Lehmann's and Ritz's bounds from two functions for a cosine potential between two walls

A particle on 0 < θ < π, with ψ = 0 at both ends, has H = −d²/dθ² + V with V = −(1/4) cos 2θ − (1/2) cos 3θ (ħ²/2m = 1). E₀ < E₁ < … are its levels. Enclose E₀ and E₁ with 2 × 2 matrices.

Bounds, including those on roots, are rounded outwards (lower ones down, upper ones up). Percentage gaps come from the rounded numbers as printed.

Writing ψ = f(θ) sin θ turns H into −∇² + V on f, where ∇²f = f″ + 2f′ cot θ, with weight sin²θ, and V gains the constant 1. With c = cos θ ∈ [−1, 1] and the constant 1 included, V = −2c³ − c²/2 + 3c/2 + 5/4.

Without V, level n is n(n + 2). Since
  V − 1/4 = −2c³ − c²/2 + 3c/2 + 1 = (1 − c)[2(c + 5/8)² + 7/32] ≥ 0
min–max gives E₂ ≥ 8 + 1/4 = 33/4.

Put K = H − 33/4, and take χ₁ = 1 and χ₂ = c. Then Kχ₁ = −2c³ − c²/2 + 3c/2 − 7 and Kχ₂ = −2c⁴ − c³/2 + 3c²/2 − 4c. Averaging over the normalized measure, ⟨cⁿ⁺²⟩/⟨cⁿ⟩ = (n + 1)/(n + 4) and odd moments vanish, so ⟨c²⟩ = 1/4, ⟨c⁴⟩ = 1/8, ⟨c⁶⟩ = 5/64 and ⟨c⁸⟩ = 7/128. Then
  A₁₁ = (χ₁, Kχ₁) = ⟨−2c³ − c²/2 + 3c/2 − 7⟩ = −1/8 − 7 = −57/8
  A₁₂ = (χ₁, Kχ₂) = ⟨−2c⁴ − c³/2 + 3c²/2 − 4c⟩ = −1/4 + 3/8 = 1/8
  A₂₂ = (χ₂, Kχ₂) = ⟨−2c⁵ − c⁴/2 + 3c³/2 − 4c²⟩ = −1/16 − 1 = −17/16
  B₁₁ = (Kχ₁, Kχ₁) = ⟨4c⁶ + 2c⁵ − 23c⁴/4 + 53c³/2 + 37c²/4 − 21c + 49⟩ = 5/16 − 23/32 + 37/16 + 49 = 1629/32
  B₁₂ = (Kχ₁, Kχ₂) = ⟨4c⁷ + 2c⁶ − 23c⁵/4 + 41c⁴/2 + 31c³/4 − 33c²/2 + 28c⟩ = 5/32 + 41/16 − 33/8 = −45/32
  B₂₂ = (Kχ₂, Kχ₂) = ⟨4c⁸ + 2c⁷ − 23c⁶/4 + 29c⁵/2 + 25c⁴/4 − 12c³ + 16c²⟩ = 7/32 − 115/256 + 25/32 + 4 = 1165/256
and the overlaps are S = [[1, 0], [0, 1/4]]. A is negative definite, with determinant 967/128.

Write E = 33/4 − s. Ritz's det(A + sS) = 0 is 32s² − 364s + 967 = 0, with roots of at least 7.1465 and 4.2284. Lehmann's det(B + sA) = 0 is 61888s² − 705828s + 1881585 = 0, with roots of at most 7.1568 and 4.2482. The latter is Ritz's method for 1/K on the vectors Kχ, and gives lower bounds on E₀ and E₁, since K has no third negative level.

So 1.0932 ≤ E₀ ≤ 1.1035 and 4.0018 ≤ E₁ ≤ 4.0216, gaps of 0.35% and 0.68% of the numerical spacing. The uncertified numerical values are 1.09763 and 4.01681.